CH⁵⁺ at a bond length of 0.25: a two-sided bound from Temple's inequality, with a James–Coolidge function

Electrons 1 and 2 move around two fixed nuclei on the z axis: A, of charge 6, at z = −0.125, and B, of charge 1, at z = 0.125. Electron 1's distances from them are a₁ and b₁, electron 2's are a₂ and b₂, u is the distance between the electrons, and ∇ acts on the coordinates of both. E is the ground-state energy. In atomic units, without the constant Coulomb energy between A and B,
  H = −∇²/2 + V, with V = −6/a₁ − 6/a₂ − 1/b₁ − 1/b₂ + 1/u.
The task is to bound E from both sides, without a basis set. Proved bounds are rounded outwards at each step, starting from unrounded values, and the window comes from the printed bounds.

Use the prolate spheroidal coordinates λ₁ = (a₁ + b₁)/0.25 and μ₁ = (a₁ − b₁)/0.25, let p₁ = λ₁² − μ₁², and likewise for electron 2, so that V = 1/u − 56λ₁/p₁ − 56λ₂/p₂ + 40μ₁/p₁ + 40μ₂/p₂. The ground state is unique and positive, so it is a function of λ₁, μ₁, λ₂, μ₂ and u that is symmetric in 1 and 2. With Δ = ∇²,
  |∇λ₁|² = 64(λ₁² − 1)/p₁, |∇μ₁|² = 64(1 − μ₁²)/p₁, |∇u|² = 2, Δλ₁ = 128λ₁/p₁, Δμ₁ = −128μ₁/p₁, Δu = 4/u,
  ∇λ₁·∇u = (λ₁(p₁ − λ₂² − μ₂² + 64u²) + 2λ₂μ₁μ₂)/(2up₁),
  ∇μ₁·∇u = −(μ₁(−p₁ − λ₂² − μ₂² + 64u²) + 2λ₁λ₂μ₂)/(2up₁),
and likewise with 1 and 2 exchanged. The other products of gradients are 0.

Let E₁ be the next level among states of this form. On these states (H − E)(H − E₁) ≥ 0, as no level lies between. For a trial state with mean ⟨H⟩ < E₁ and variance σ² = ⟨H²⟩ − ⟨H⟩², that gives
  ⟨H⟩ − σ²/(E₁ − ⟨H⟩) ≤ E ≤ ⟨H⟩ (Temple's inequality).
E₁ may be replaced by a proved lower bound that is still above ⟨H⟩, but not by a variational estimate, which is too high. So first bound E₁ from below.

Leaving out the repulsion can only lower each level, and leaves sums of two orbital energies. The two orbitals have opposite angular momenta about the axis, and a larger angular momentum costs more. The lowest such state of this form is 1σ², and every other is at least as high as 1σ2σ or 1π².

To bound the orbital energies from below, let T = (k² − ∇²)/2 for one electron, and let −U be its attraction to the nuclei. By the Birman–Schwinger principle, it has as many levels below −k²/2 as kT⁻¹U has eigenvalues above k. For one nucleus of charge Z, that operator's eigenvalues are Z/n, and its eigenfunctions are the Sturmians of shell n, which are hydrogen-like orbitals that all have the exponent k. Keep the shells n ≤ N on each nucleus, and raise its other eigenvalues to Z/(N + 1). The result is the constant 7/(N + 1) plus an operator of finite rank, whose eigenvalues come from the Sturmians' overlaps, such as (1 + kR) exp(−kR) for two 1s Sturmians a distance R apart. Solving for k, separately for each parity in x and y, gives these lower bounds:
  orbital | N = 1 | N = 2 | N = 3
  1σ | −22.08 | −21.79 | −21.71
  2σ | −6.81 | −6.43 | −6.40
  1π | −6.13 | −6.03 | −6.01
Those for N = 3 were verified in interval arithmetic. They give −28.11 for 1σ2σ and −12.02 for 1π², which proves E₁ ≥ −28.11.

Now take ψ = P exp(−S), with P a polynomial and S = α(λ₁ + λ₂) + β(μ₁ + μ₂). Then
  Hψ = (WP + ∇S·∇P − ΔP/2) exp(−S), with W = V + ΔS/2 − |∇S|²/2.
If every term of P has a factor 1 + u/2 or u², the pole 1/u cancels. The variance is the mean square of Hψ/ψ − ⟨H⟩, the deviation of the local energy. The tables of regions show where that is large, but do not steer the search. Each round screens the unused terms in a fixed list of 46, with rough integrals and exponents. It shortlists the three that look best and, at random, up to three that look poorer, optimizes these more accurately, and keeps whichever gives the least σ². From round 4 on, it also keeps the runner-up, not counting near-ties, if that cuts σ² by a further 12% or so. For each state that is kept, P is optimized again after S is rounded. These rounds are only computed, and the last state is then treated rigorously.

Start with S = 0.8(λ₁ + λ₂) + 0.68(μ₁ + μ₂) and P = 1 + u/2.
Then ⟨H⟩ ≈ −39.46 and σ² ≈ 4.0. Temple's correction is about 4.0/11 ≈ 0.36.

Round 1. Of five regions, which may overlap, these have the largest shares of the variance:
  region | probability | share of σ² | mean deviation there
  u < 0.2 | 17% | 24% | −0.7
  an electron within 0.1 of a nucleus | 25% | 63% | −0.5
  μ₁μ₂ > 0.4 | 21% | 24% | −0.7
With the parameters that minimize σ² for each shortlisted term:
  term | its coefficient | ⟨H⟩ | σ²
  (1 + u/2)(μ₁³ + μ₂³) | −0.0088 | −39.46 | 3.80
  (1 + u/2)(μ₁² + μ₂²) | 0.038 | −39.48 | 1.65
  (1 + u/2)(λ₁μ₂² + λ₂μ₁²) | 0.012 | −39.48 | 2.15
  (1 + u/2)(λ₁²μ₂ + λ₂²μ₁) | −0.00078 | −39.46 | 3.95
  (1 + u/2)(λ₁²μ₁ + λ₂²μ₂) | no gain (meaning under about 1%)
  (1 + u/2)(λ₁μ₁² + λ₂μ₂²) | 0.026 | −39.47 | 2.31
Keep (1 + u/2)(μ₁² + μ₂²). Rounded, S = 0.8(λ₁ + λ₂) + 0.64(μ₁ + μ₂) and P = (1 + u/2)(1 + 0.04(μ₁² + μ₂²)).
Then ⟨H⟩ ≈ −39.48 and σ² ≈ 1.7. Temple's correction is about 1.7/11 ≈ 0.15.

Round 2. Of five regions, which may overlap, these have the largest shares of the variance:
  region | probability | share of σ² | mean deviation there
  u < 0.2 | 16% | 32% | −1.0
  an electron within 0.1 of a nucleus | 25% | 36% | within ±0.05
  μ₁μ₂ > 0.4 | 21% | 26% | −0.5
With the parameters that minimize σ² for each shortlisted term:
  term | its coefficient | ⟨H⟩ | σ²
  u³(μ₁² + μ₂²) | −0.067 | −39.480 | 1.57
  u²(λ₁ + λ₂) | −0.033 | −39.484 | 1.15
  u³ | −0.26 | −39.485 | 1.21
  u² | −0.32 | −39.490 | 0.607
  u³(μ₁ + μ₂) | 0.13 | −39.480 | 1.48
Keep u². Rounded, S = 0.786(λ₁ + λ₂) + 0.638(μ₁ + μ₂) and P = (1 + u/2)(1 + 0.04(μ₁² + μ₂²)) − 0.3u².
Then ⟨H⟩ ≈ −39.491 and σ² ≈ 0.62. Temple's correction is about 0.62/11 ≈ 0.056.

Round 3. Of five regions, which may overlap, these have the largest shares of the variance:
  region | probability | share of σ² | mean deviation there
  u < 0.2 | 17% | 27% | −0.4
  an electron within 0.1 of a nucleus | 25% | 50% | −0.3
  μ₁μ₂ > 0.4 | 21% | 24% | within ±0.05
With the parameters that minimize σ² for each shortlisted term:
  term | its coefficient | ⟨H⟩ | σ²
  λ₁λ₂u² | 0.0041 | −39.491 | 0.573
  u²(λ₁ + λ₂) | 0.027 | −39.493 | 0.510
  (1 + u/2)(λ₁³ + λ₂³) | 0.00043 | −39.493 | 0.504
  u³(μ₁² + μ₂²) | no gain
  u³ | 0.25 | −39.493 | 0.473
Keep u³. Rounded, S = 0.785(λ₁ + λ₂) + 0.636(μ₁ + μ₂) and P = (1 + u/2)(1 + 0.04(μ₁² + μ₂²)) − 0.5u² + 0.25u³.
Then ⟨H⟩ ≈ −39.493 and σ² ≈ 0.49. Temple's correction is about 0.49/11 ≈ 0.045.

Round 4. Of five regions, which may overlap, these have the largest shares of the variance:
  region | probability | share of σ² | mean deviation there
  u < 0.2 | 17% | 23% | 0.1
  an electron within 0.1 of a nucleus | 25% | 57% | −0.3
  μ₁μ₂ > 0.4 | 21% | 25% | 0.1
With the parameters that minimize σ² for each shortlisted term:
  term | its coefficient | ⟨H⟩ | σ²
  u²(λ₁μ₂ + λ₂μ₁) | no gain
  (1 + u/2)(μ₁³ + μ₂³) | 0.0065 | −39.492 | 0.400
  (1 + u/2)(λ₁μ₁ + λ₂μ₂) | 0.0083 | −39.495 | 0.426
  (1 + u/2)(λ₁² + λ₂²) | 0.0026 | −39.495 | 0.424
The table's best two together give σ² ≈ 0.351.
Keep (1 + u/2)(μ₁³ + μ₂³) and (1 + u/2)(λ₁² + λ₂²). Rounded, S = 0.793(λ₁ + λ₂) + 0.643(μ₁ + μ₂) and P = (1 + u/2)(1 + 0.046(μ₁² + μ₂²) + 0.007(μ₁³ + μ₂³) + 0.003(λ₁² + λ₂²)) − 0.5u² + 0.2u³.
Then ⟨H⟩ ≈ −39.494 and σ² ≈ 0.36. Temple's correction is about 0.36/11 ≈ 0.033.

Round 5. Of five regions, which may overlap, these have the largest shares of the variance:
  region | probability | share of σ² | mean deviation there
  u < 0.2 | 17% | 29% | within ±0.05
  an electron within 0.1 of a nucleus | 25% | 49% | −0.1
  μ₁μ₂ > 0.4 | 22% | 34% | 0.3
With the parameters that minimize σ² for each shortlisted term:
  term | its coefficient | ⟨H⟩ | σ²
  (1 + u/2)(λ₁²μ₁ + λ₂²μ₂) | 0.0022 | −39.496 | 0.300
  u³(μ₁²μ₂ + μ₁μ₂²) | no gain
  (1 + u/2)(λ₁²λ₂ + λ₁λ₂²) | −0.00035 | −39.495 | 0.307
  (1 + u/2)(λ₁μ₁ + λ₂μ₂) | 0.011 | −39.497 | 0.265
Keep (1 + u/2)(λ₁μ₁ + λ₂μ₂). Rounded, S = 0.79(λ₁ + λ₂) + 0.65(μ₁ + μ₂) and P = (1 + u/2)(1 + 0.047(μ₁² + μ₂²) + 0.008(μ₁³ + μ₂³) + 0.003(λ₁² + λ₂²) + 0.01(λ₁μ₁ + λ₂μ₂)) − 0.5u² + 0.2u³.
Then ⟨H⟩ ≈ −39.497 and σ² ≈ 0.27. Temple's correction is about 0.27/11 ≈ 0.025.

Round 6. With the parameters that minimize σ² for each shortlisted term:
  term | its coefficient | ⟨H⟩ | σ²
  u³(λ₁ + λ₂) | −0.021 | −39.498 | 0.245
  λ₁λ₂(1 + u/2) | −0.0029 | −39.498 | 0.234
  (1 + u/2)(λ₁²λ₂ + λ₁λ₂²) | −0.00035 | −39.498 | 0.221
  u³(μ₁²μ₂ + μ₁μ₂²) | no gain
  (1 + u/2)(λ₁λ₂μ₁ + λ₁λ₂μ₂) | no gain
Keep (1 + u/2)(λ₁²λ₂ + λ₁λ₂²). Rounded, S = 0.786(λ₁ + λ₂) + 0.649(μ₁ + μ₂) and P = (1 + u/2)(1 + 0.047(μ₁² + μ₂²) + 0.008(μ₁³ + μ₂³) + 0.0035(λ₁² + λ₂²) + 0.01(λ₁μ₁ + λ₂μ₂) − 0.0003(λ₁²λ₂ + λ₁λ₂²)) − 0.55u² + 0.24u³.
Then ⟨H⟩ ≈ −39.498 and σ² ≈ 0.23. Temple's correction is about 0.23/11 ≈ 0.021.

Round 7. Of five regions, which may overlap, these have the largest shares of the variance:
  region | probability | share of σ² | mean deviation there
  u < 0.2 | 17% | 37% | within ±0.05
  an electron within 0.1 of a nucleus | 25% | 56% | −0.1
  μ₁μ₂ > 0.4 | 21% | 37% | 0.1
With the parameters that minimize σ² for each shortlisted term:
  term | its coefficient | ⟨H⟩ | σ²
  u²(λ₁μ₂ + λ₂μ₁) | no gain
  u²(μ₁ + μ₂) | no gain
  (1 + u/2)(λ₁μ₁μ₂ + λ₂μ₁μ₂) | no gain
  (1 + u/2)(λ₁λ₂μ₁ + λ₁λ₂μ₂) | −0.0017 | −39.499 | 0.198
  u⁴ | −0.18 | −39.498 | 0.206
  (1 + u/2)(λ₁μ₂ + λ₂μ₁) | −0.0022 | −39.499 | 0.209
Keep (1 + u/2)(λ₁λ₂μ₁ + λ₁λ₂μ₂). Rounded, S = 0.785(λ₁ + λ₂) + 0.65(μ₁ + μ₂) and P = (1 + u/2)(1 + 0.047(μ₁² + μ₂²) + 0.008(μ₁³ + μ₂³) + 0.003(λ₁² + λ₂²) + 0.015(λ₁μ₁ + λ₂μ₂) − 0.00047(λ₁²λ₂ + λ₁λ₂²) − 0.002(λ₁λ₂μ₁ + λ₁λ₂μ₂)) − 0.55u² + 0.26u³.
Then ⟨H⟩ ≈ −39.498 and σ² ≈ 0.21. Temple's correction is about 0.21/11 ≈ 0.019.

Round 8. With the parameters that minimize σ² for each shortlisted term:
  term | its coefficient | ⟨H⟩ | σ²
  u⁴(μ₁ + μ₂) | no gain
  u²(λ₁μ₂² + λ₂μ₁²) | −0.0041 | −39.499 | 0.184
  u²(μ₁² + μ₂²) | −0.026 | −39.499 | 0.178
  (1 + u/2)(λ₁²μ₁ + λ₂²μ₂) | no gain
  u³(μ₁² + μ₂²) | −0.029 | −39.499 | 0.184
Keep u²(μ₁² + μ₂²). Rounded, S = 0.785(λ₁ + λ₂) + 0.65(μ₁ + μ₂) and P = (1 + u/2)(1 + 0.05(μ₁² + μ₂²) + 0.009(μ₁³ + μ₂³) + 0.0035(λ₁² + λ₂²) + 0.016(λ₁μ₁ + λ₂μ₂) − 0.0005(λ₁²λ₂ + λ₁λ₂²) − 0.002(λ₁λ₂μ₁ + λ₁λ₂μ₂)) − 0.53u² + 0.27u³ − 0.03u²(μ₁² + μ₂²).
Then ⟨H⟩ ≈ −39.498 and σ² ≈ 0.18. Temple's correction is about 0.18/11 ≈ 0.016.

Round 9. Of five regions, which may overlap, these have the largest shares of the variance:
  region | probability | share of σ² | mean deviation there
  u < 0.2 | 17% | 40% | within ±0.05
  an electron within 0.1 of a nucleus | 25% | 55% | −0.1
  μ₁μ₂ > 0.4 | 21% | 40% | 0.1
With the parameters that minimize σ² for each shortlisted term:
  term | its coefficient | ⟨H⟩ | σ²
  u²(λ₁²μ₁ + λ₂²μ₂) | no gain
  u²(λ₁ + λ₂) | 0.019 | −39.498 | 0.171
  λ₁λ₂u² | 0.0054 | −39.499 | 0.166
One more, within 2% of the best, is left out of the table.
Keep λ₁λ₂u². Rounded, S = 0.785(λ₁ + λ₂) + 0.65(μ₁ + μ₂) and P = (1 + u/2)(1 + 0.05(μ₁² + μ₂²) + 0.009(μ₁³ + μ₂³) + 0.0039(λ₁² + λ₂²) + 0.016(λ₁μ₁ + λ₂μ₂) − 0.0008(λ₁²λ₂ + λ₁λ₂²) − 0.0023(λ₁λ₂μ₁ + λ₁λ₂μ₂)) − 0.5u² + 0.2u³ − 0.03u²(μ₁² + μ₂²) + 0.005λ₁λ₂u².
Then ⟨H⟩ ≈ −39.499 and σ² ≈ 0.17. Temple's correction is about 0.17/11 ≈ 0.015.

Round 10. With the parameters that minimize σ² for each shortlisted term:
  term | its coefficient | ⟨H⟩ | σ²
  u²(λ₁μ₂ + λ₂μ₁) | no gain
  u³(λ₁ + λ₂) | −0.051 | −39.499 | 0.128
  u⁴ | −0.26 | −39.499 | 0.137
  (1 + u/2)(λ₁²μ₂ + λ₂²μ₁) | no gain
  u²(λ₁² + λ₂²) | −0.0044 | −39.499 | 0.145
Keep u³(λ₁ + λ₂). Rounded, S = 0.784(λ₁ + λ₂) + 0.648(μ₁ + μ₂) and P = (1 + u/2)(1 + 0.05(μ₁² + μ₂²) + 0.008(μ₁³ + μ₂³) + 0.0044(λ₁² + λ₂²) + 0.016(λ₁μ₁ + λ₂μ₂) − 0.0011(λ₁²λ₂ + λ₁λ₂²) − 0.0024(λ₁λ₂μ₁ + λ₁λ₂μ₂)) − 0.66u² + 0.6u³ − 0.03u²(μ₁² + μ₂²) + 0.018λ₁λ₂u² − 0.05u³(λ₁ + λ₂).
Then ⟨H⟩ ≈ −39.499 and σ² ≈ 0.13. Temple's correction is about 0.13/11 ≈ 0.012.

Round 11. Of five regions, which may overlap, these have the largest shares of the variance:
  region | probability | share of σ² | mean deviation there
  u < 0.2 | 17% | 41% | within ±0.05
  an electron within 0.1 of a nucleus | 25% | 59% | within ±0.05
  μ₁μ₂ > 0.4 | 21% | 35% | 0.08
With the parameters that minimize σ² for each shortlisted term:
  term | its coefficient | ⟨H⟩ | σ²
  u⁴ | no gain
  u²(μ₁³ + μ₂³) | no gain
  μ₁μ₂u² | −0.027 | −39.499 | 0.123
  μ₁μ₂(1 + u/2) | −0.0061 | −39.499 | 0.118
One more, within 2% of the best, is left out of the table.
Keep μ₁μ₂(1 + u/2). Rounded, S = 0.784(λ₁ + λ₂) + 0.651(μ₁ + μ₂) and P = (1 + u/2)(1 + 0.05(μ₁² + μ₂²) + 0.0085(μ₁³ + μ₂³) + 0.005(λ₁² + λ₂²) + 0.016(λ₁μ₁ + λ₂μ₂) − 0.0011(λ₁²λ₂ + λ₁λ₂²) − 0.002(λ₁λ₂μ₁ + λ₁λ₂μ₂) − 0.006μ₁μ₂) − 0.7u² + 0.61u³ − 0.03u²(μ₁² + μ₂²) + 0.019λ₁λ₂u² − 0.054u³(λ₁ + λ₂).
Then ⟨H⟩ ≈ −39.499 and σ² ≈ 0.12. Temple's correction is about 0.12/11 ≈ 0.011.
One more round still finds a gain, but only 11 rounds were planned, so stop here.

For the last state kept, Neumann's expansion of 1/u reduces the integrals to one dimension, where they were enclosed in interval arithmetic. One term of (Hψ)² has a factor 1/u², which that expansion can't treat. It is the square of a vector's component along the line between the electrons, and where they are close it was bounded by the whole vector's square, which adds a little to the variance. The result is ⟨H⟩ ≈ −39.49891 and σ² ≤ 0.123. Temple's correction is at most 0.123/11.3 ≤ 0.0109, which proves −39.5099 ≤ E ≤ −39.4989, a window of 0.011.